Bazley's projection for a perturbed oscillator in three dimensions

(a) A particle in three dimensions has H = −∇² + V with V = V₀ + P, V₀ = r²/4 and P = 6/(r²(r² + 2)) (ħ²/2m = 1). E₀ is its lowest energy. Bound E₀ from below using only matrix elements of 1/P.
(b) As in (a), with V₀ = r².
(c) As in (a), with V₀ = 4r².

Bounds are rounded outwards (lower ones down, upper ones up). Gaps and percentages come from the rounded numbers as printed.

(a) The ground state has no node, so work among radial states. Here ∇²ψ = ψ″ + 2ψ′/r, with weight r².

With V₀ alone the levels are eₙ = (1/2)(4n + 3), so E₀ ≥ 3/2. As P > 0, Cauchy–Schwarz gives P ≥ Σ|φᵢ⟩(M⁻¹)ᵢⱼ⟨φⱼ| over the first few eigenfunctions, with Mᵢⱼ = (φᵢ, φⱼ/P). This leaves all other levels unmoved. Here 1/P = r⁴/6 + r²/3. In units of ‖φ₀‖², integrals are averages over e^(−r²/2), with ⟨rⁿ⁺²⟩/⟨rⁿ⟩ = n + 3.

Start with φ₀ = e^(−r²/4):
  M₀₀ = ⟨r²/3 + r⁴/6⟩ = 1 + 5/2 = 7/2
The lowest level moves to 3/2 + 2/7 = 25/14, which is under e₁ = 7/2 and so bounds E₀.

Add φ₁ = (1 − r²/3)e^(−r²/4), of energy 7/2 and squared norm 2/3:
  M₀₁ = ⟨r²/3 + r⁴/18 − r⁶/18⟩ = 1 + 5/6 − 35/6 = −4
  M₁₁ = ⟨r²/3 − r⁴/18 − 2r⁶/27 + r⁸/54⟩ = 1 − 5/6 − 70/9 + 35/2 = 89/9
On this span the operator is diag(e) + M⁻¹diag(‖φ‖²) = [[1361/670, 48/335], [72/335, 2429/670]]. Its characteristic equation 1340E² − 7580E + 9827 = 0 has no root below 2.01, which is under e₂ = 11/2 and so bounds E₀.

Upper bound. Take ψ = (2r² + r⁴)φ with φ = e^(−r²/2), where the prefactor cancels the denominator of P. Averaging over the normalized φ², ⟨rⁿ⁺²⟩/⟨rⁿ⟩ = (n + 3)/2, so ⟨r²⟩ = 3/2, ⟨r⁴⟩ = 15/4, ⟨r⁶⟩ = 105/8, ⟨r⁸⟩ = 945/16 and ⟨r¹⁰⟩ = 10395/32. Then
  norm = ⟨r⁸ + 4r⁶ + 4r⁴⟩ = 945/16 + 105/2 + 15 = 2025/16
  kinetic = ⟨r¹⁰ − 4r⁸ − 4r⁶ + 16r⁴ + 16r²⟩ = 10395/32 − 945/4 − 105/2 + 60 + 24 = 3843/32
  potential = ⟨r¹⁰/4 + r⁸ + r⁶ + 6r⁴ + 12r²⟩ = 10395/128 + 945/16 + 105/8 + 45/2 + 18 = 24819/128
and E₀ ≤ (3843/32 + 24819/128)/(2025/16) = 13397/5400 < 2.481.

So 2.010 ≤ E₀ ≤ 2.481, a gap of 58% of the shift that P causes (0.812). Numerically (uncertified) E₀ ≈ 2.3123. On the same scale the lower bounds 1.500, 1.785 and 2.010 miss it by 100%, 65% and 37%, and the upper by 21%.

(b) With V₀ alone the levels are eₙ = 4n + 3, so E₀ ≥ 3. Here 1/P = r⁴/6 + r²/3. In units of ‖φ₀‖², integrals are averages over e^(−r²), with ⟨rⁿ⁺²⟩/⟨rⁿ⟩ = (n + 3)/2.

Start with φ₀ = e^(−r²/2):
  M₀₀ = ⟨r²/3 + r⁴/6⟩ = 1/2 + 5/8 = 9/8
The lowest level moves to 3 + 8/9 = 35/9, which is under e₁ = 7 and so bounds E₀.

Add φ₁ = (1 − 2r²/3)e^(−r²/2), of energy 7 and squared norm 2/3:
  M₀₁ = ⟨r²/3 − r⁴/18 − r⁶/9⟩ = 1/2 − 5/24 − 35/24 = −7/6
  M₁₁ = ⟨r²/3 − 5r⁴/18 − 2r⁶/27 + 2r⁸/27⟩ = 1/2 − 25/24 − 35/36 + 35/8 = 103/36
On this span the operator is diag(e) + M⁻¹diag(‖φ‖²) = [[2429/535, 224/535], [336/535, 3961/535]]. Its characteristic equation 535E² − 6390E + 17843 = 0 has no root below 4.45, which is under e₂ = 11 and so bounds E₀.

Upper bound. Take ψ = (2r² + r⁴)φ with φ = e^(−5r²/6), where the prefactor cancels the denominator of P. Averaging over the normalized φ², ⟨rⁿ⁺²⟩/⟨rⁿ⟩ = 3(n + 3)/10, so ⟨r²⟩ = 9/10, ⟨r⁴⟩ = 27/20, ⟨r⁶⟩ = 567/200, ⟨r⁸⟩ = 15309/2000 and ⟨r¹⁰⟩ = 505197/20000. Then
  norm = ⟨r⁸ + 4r⁶ + 4r⁴⟩ = 15309/2000 + 567/50 + 27/5 = 48789/2000
  kinetic = ⟨25r¹⁰/9 − 20r⁸/9 − 116r⁶/9 + 16r⁴/3 + 16r²⟩ = 56133/800 − 1701/100 − 1827/50 + 36/5 + 72/5 = 30573/800
  potential = ⟨r¹⁰ + 4r⁸ + 4r⁶ + 6r⁴ + 12r²⟩ = 505197/20000 + 15309/500 + 567/50 + 81/10 + 54/5 = 1722357/20000
and E₀ ≤ (30573/800 + 1722357/20000)/(48789/2000) < 5.10.

So 4.45 ≤ E₀ ≤ 5.10, a gap of 34% of the shift that P causes (1.90). Numerically (uncertified) E₀ ≈ 4.899. On the same scale the lower bounds 3.00, 3.88 and 4.45 miss it by 100%, 54% and 24%, and the upper by 11%.

(c) With V₀ alone the levels are eₙ = 2(4n + 3), so E₀ ≥ 6. Here 1/P = r⁴/6 + r²/3. In units of ‖φ₀‖², integrals are averages over e^(−2r²), with ⟨rⁿ⁺²⟩/⟨rⁿ⟩ = (n + 3)/4.

Start with φ₀ = e^(−r²):
  M₀₀ = ⟨r²/3 + r⁴/6⟩ = 1/4 + 5/32 = 13/32
The lowest level moves to 6 + 32/13 = 110/13, which is under e₁ = 14 and so bounds E₀.

Add φ₁ = (1 − 4r²/3)e^(−r²), of energy 14 and squared norm 2/3:
  M₀₁ = ⟨r²/3 − 5r⁴/18 − 2r⁶/9⟩ = 1/4 − 25/96 − 35/96 = −3/8
  M₁₁ = ⟨r²/3 − 13r⁴/18 + 4r⁶/27 + 8r⁸/27⟩ = 1/4 − 65/96 + 35/144 + 35/32 = 131/144
On this span the operator is diag(e) + M⁻¹diag(‖φ‖²) = [[10522/1055, 1152/1055], [1728/1055, 16018/1055]]. Its characteristic equation 1055E² − 26540E + 157868 = 0 has no root below 9.65, which is under e₂ = 22 and so bounds E₀.

Upper bound. Take ψ = (2r² + r⁴)φ with φ = e^(−3r²/2), where the prefactor cancels the denominator of P. Averaging over the normalized φ², ⟨rⁿ⁺²⟩/⟨rⁿ⟩ = (n + 3)/6, so ⟨r²⟩ = 1/2, ⟨r⁴⟩ = 5/12, ⟨r⁶⟩ = 35/72, ⟨r⁸⟩ = 35/48 and ⟨r¹⁰⟩ = 385/288. Then
  norm = ⟨r⁸ + 4r⁶ + 4r⁴⟩ = 35/48 + 35/18 + 5/3 = 625/144
  kinetic = ⟨9r¹⁰ + 12r⁸ − 20r⁶ − 16r⁴ + 16r²⟩ = 385/32 + 35/4 − 175/18 − 20/3 + 8 = 3569/288
  potential = ⟨4r¹⁰ + 16r⁸ + 16r⁶ + 6r⁴ + 12r²⟩ = 385/72 + 35/3 + 70/9 + 5/2 + 6 = 799/24
and E₀ ≤ (3569/288 + 799/24)/(625/144) = 13157/1250 < 10.53.

So 9.65 ≤ E₀ ≤ 10.53, a gap of 21% of the shift that P causes (4.28). Numerically (uncertified) E₀ ≈ 10.276. On the same scale the lower bounds 6.00, 8.46 and 9.65 miss it by 100%, 42% and 15%, and the upper by 5.9%.